Anticommutation bounds for the Kitaev model on a Möbius ladder with 7 rungs

With Pauli matrices X, Y, Z on 14 sites, H is the sum of
−2XᵢXⱼ on i–j = 1–2, 3–10, 4–5, 6–7, 8–9, 11–12, 13–14
−YᵢYⱼ on i–j = 1–8, 2–9, 3–4, 5–6, 7–14, 10–11, 12–13
−ZᵢZⱼ on i–j = 1–14, 2–3, 4–11, 5–12, 6–13, 7–8, 9–10
Bound its lowest eigenvalue E₀.

Bounds are rounded outwards (lower ones down, upper ones up). Percentages come from the printed bounds.

The 21 terms alone give E₀ ≥ −7×2 − 14×1 = −28. If strings P anticommute in pairs, (Σ cP)² = Σ c². Split H into such groups, and add up their minima:
  −2X₁X₂ − Y₁Y₈ − Z₁Z₁₄ ≥ −√6
  −2X₃X₁₀ − Y₃Y₄ − Z₂Z₃ ≥ −√6
  −2X₄X₅ − Y₅Y₆ − Z₅Z₁₂ ≥ −√6
  −2X₆X₇ − Y₇Y₁₄ − Z₇Z₈ ≥ −√6
  −2X₈X₉ − Y₂Y₉ − Z₉Z₁₀ ≥ −√6
  −2X₁₁X₁₂ − Y₁₀Y₁₁ − Z₄Z₁₁ ≥ −√6
  −2X₁₃X₁₄ − Y₁₂Y₁₃ − Z₆Z₁₃ ≥ −√6
So E₀ ≥ −7×√6 ≥ −17.147.

From above, take a stabilizer state with X₁X₂ = X₃X₁₀ = X₄X₅ = X₆X₇ = X₈X₉ = X₁₁X₁₂ = X₁₃X₁₄ = +1. The other 14 terms average 0, as each anticommutes with one of these (Y₁Y₈ with X₁X₂, Y₂Y₉ with X₁X₂, Y₃Y₄ with X₃X₁₀, Y₅Y₆ with X₄X₅, Y₇Y₁₄ with X₆X₇, Y₁₀Y₁₁ with X₃X₁₀, Y₁₂Y₁₃ with X₁₁X₁₂, Z₁Z₁₄ with X₁X₂, …). So E₀ ≤ −7×2 = −14.

A Lanczos vector on 16,384 states certifies E₀ ≤ −16.55106. Relative to that upper bound, the groups are 3.6% off and the stabilizer state 15%. A moment bound minimizes ⟨H⟩ requiring only ⟨O†O⟩ ≥ 0, for O in the span of 1 and:
  the 42 single Paulis (14 moments after symmetry): no gain over −28
  the 21 terms, knowing only which anticommute (Lovász): E₀ ≥ −17.147, 3.6% off
  the terms, with their true products (112 moments): E₀ ≥ −17.147, 3.6% off
  + all strings on a site or bond (224 moments, 0.1 s): E₀ ≥ −17.147, 3.6% off
  + products of touching terms (518 moments, 0.3 s): E₀ ≥ −16.665, 0.69% off
  + products of any two terms (2100 moments, 8 s): E₀ ≥ −16.632, 0.49% off

Uncertified means of each type of term:
term | Lovász | last relaxation | a ground state
XX | 0.817 | 0.816 | 0.834
YY | 0.408 | 0.372 | 0.353
ZZ | 0.408 | 0.372 | 0.345